Ground-state bootstrap of a Hénon–Heiles potential with quartic confinement

On the whole of ℝ², with ħ = 1, H = ½(p_x² + p_y²) + V and
  V = 0.5(x² + y²) + (x²y − y³/3) + 0.25(x² + y²)².
Bound the ground energy E₀ on both sides.

Bounds, including derived ones, are rounded outwards (lower ones down, upper ones up). Widths and growth factors come from the printed numbers, and keep two significant digits.

Expanded, V = 0.25x⁴ + 0.5x²y² + 0.25y⁴ + x²y − (1/3)y³ + 0.5x² + 0.5y². The ground state is invariant under x → −x. The partial derivatives of V are
  V_x = x³ + xy² + 2xy + x
  V_y = x²y + y³ + x² − y² + y
Stationarity, ⟨[H, O]⟩ = 0, gives
  O = xp_x: ⟨p_x²⟩ = ⟨x⁴⟩ + ⟨x²y²⟩ + 2⟨x²y⟩ + ⟨x²⟩
  O = yp_y: ⟨p_y²⟩ = ⟨x²y²⟩ + ⟨y⁴⟩ + ⟨x²y⟩ − ⟨y³⟩ + ⟨y²⟩
  O = p_y: ⟨x²y⟩ + ⟨y³⟩ + ⟨x²⟩ − ⟨y²⟩ + ⟨y⟩ = 0
So E₀ = ⟨ε⟩, with ε = 0.75x⁴ + 1.5x²y² + 0.75y⁴ + 2.5x²y − (5/6)y³ + x² + y².

Every state has ⟨O†O⟩ ≥ 0, and the ground state also has ⟨O†[H, O]⟩ ≥ 0, as O cannot lower its energy. For O = ∂_x + W, with a polynomial W, these are ⟨P⟩ ≥ 0 and ⟨N⟩ ≥ 0, where
  P = xV_x + W² − W_x, N = ½V_xx − 2WV_x + 0.5|∇W|², and likewise in the other variables.

From below:
  O = ∂_x + 1.3x + 0.5xy: P₁ = x⁴ + 1.25x²y² + 3.3x²y + 2.69x² − 0.5y − 1.3
  O = ∂_y + 1.3y + 0.3x² − 0.3y²: P₂ = 0.09x⁴ + 0.82x²y² + 1.09y⁴ + 1.78x²y − 1.78y³ + 2.69y² + 0.6y − 1.3
  ε − 0.5P₁ − 0.5P₂ = 0.205x⁴ + 0.465x²y² + 0.205y⁴ − 0.04x²y + (17/300)y³ − 0.345x² − 0.345y² − 0.05y + 1.3
This equals 1.13 + Σ vᵀGv, where the positive pivots of G's Gaussian elimination show that it is a sum of squares:
  v = (y², x², y, 1), G = [0.205, 0.189, 17/600, −0.18; 0.189, 0.205, 0.019, −0.182; 17/600, 0.019, 0.015, −0.025; −0.18, −0.182, −0.025, 0.17], pivots ≈ 0.21, 0.031, 0.0094, 0.0020
  v = (xy, x), G = [0.087, −0.039; −0.039, 0.019], pivots ≈ 0.087, 0.0015
Hence E₀ ≥ 1.13.

From above:
  O = ∂_x + 2x: N₃ = −4x⁴ − 4x²y² − 8x²y − 2.5x² + 0.5y² + y + 2.5
  O = ∂_y + 2y: N₄ = −4x²y² − 4y⁴ − 4x²y + 4y³ + 0.5x² − 2.5y² − y + 2.5
  −ε − 0.3N₃ − 0.3N₄ = 0.45x⁴ + 0.9x²y² + 0.45y⁴ + 1.1x²y − (11/30)y³ − 0.4x² − 0.4y² − 1.5
This equals −1.84 + Σ vᵀGv:
  v = (y², x², y, 1), G = [0.45, 0.096, −11/60, −0.297; 0.096, 0.45, 0.183, −0.297; −11/60, 0.183, 0.194, 0; −0.297, −0.297, 0, 0.34], pivots ≈ 0.45, 0.43, 0.0045, 0.017
  v = (xy, x), G = [0.708, 0.367; 0.367, 0.194], pivots ≈ 0.71, 0.0038
Hence E₀ ≤ 1.84.

Give weight 1 to x and y and weight 2 to each momentum. Both conditions, for all O up to a total weight, and stationarity, for products of two such O, form a semidefinite program in the moments. Its least and greatest ⟨H⟩ bound E₀, and its duals are checked exactly. The width between the bounds is relative to the zero-point energy, E₀ − min V ≈ 1.28.

constraints | free moments | lower | upper | width | seconds
⟨V⟩ with position moments only | 8 | −0.0001 | none | — | 0.02
weight 2, without ⟨O†[H, O]⟩ ≥ 0 | 7 | 1.16 | none | — | 0.02
weight 2 (8 operators) | 9 | 1.16 | 1.68 | 0.41 | 0.04
weight 3 (16 operators) | 19 | 1.2782 | 1.295 | 0.013 | 0.08
weight 4 (30 operators) | 29 | 1.281112 | 1.28133 | 1.7×10⁻⁴ | 0.2
weight 5 (50 operators) | 47 | 1.28112298 | 1.28112310 | 9.4×10⁻⁸ | 0.8

Trial states give E₀ ≤ 1.297 (Hartree product) and E₀ ≤ 1.28112300 (44 oscillator states a variable). The bootstrap's upper bound passes the first at weight 3.

With constraints left out at weight 4, each bound's distance from the opposite end of the best interval, [1.28112298, 1.28112300], grows by the factor in brackets:

restriction | lower | upper
momenta appear in no product | 1.2724 (×790) | 1.61 (×1600)
no O above weight 2 mixes variables | 1.2784 (×250) | 1.297 (×77)
⟨O†O⟩ only without momenta | 1.17 (×10000) | 1.329 (×230)
no O of weight 4 acts on x | 1.28027 (×78) | 1.2884 (×35)
no O of weight 4 acts on y | 1.2800 (×100) | 1.2875 (×31)

The same constraints bound other means. The further columns are uncertified.

mean of | certified at weight 4 | a loose optimum at weight 2, without ⟨O†[H, O]⟩ ≥ 0 | Hartree product state
y | [−0.00016, 0.00016] | 0 within 10⁻⁴ | −0.0091
x² | [0.34492, 0.34530] | 0.3969 | 0.33
y² | [0.34493, 0.34529] | 0.40 | 0.34
x²y² | [0.11428, 0.11452] | 0.079 | 0.11
x⁴ | [0.34300, 0.34339] | 0.2363 | 0.32
p_x² | [0.74529, 0.74564] | 0.65 | 0.75

The loose optimum has ⟨x⁴⟩/⟨x²⟩² = 1.50, while the true ratio is in [2.876, 2.887]. O = x − 0.22xy − 0.03x³ − 0.03xy² has zero mean, ⟨O[H, O]⟩ ≤ 0.4767 and ⟨O²⟩ ≥ 0.3354, so E₁ − E₀ ≤ 1.422 (diagonalization gives 1.419). The variance of x is at least 0.344, so the dipole sum rule makes its polarizability at least 4 × 0.344² ≥ 0.473.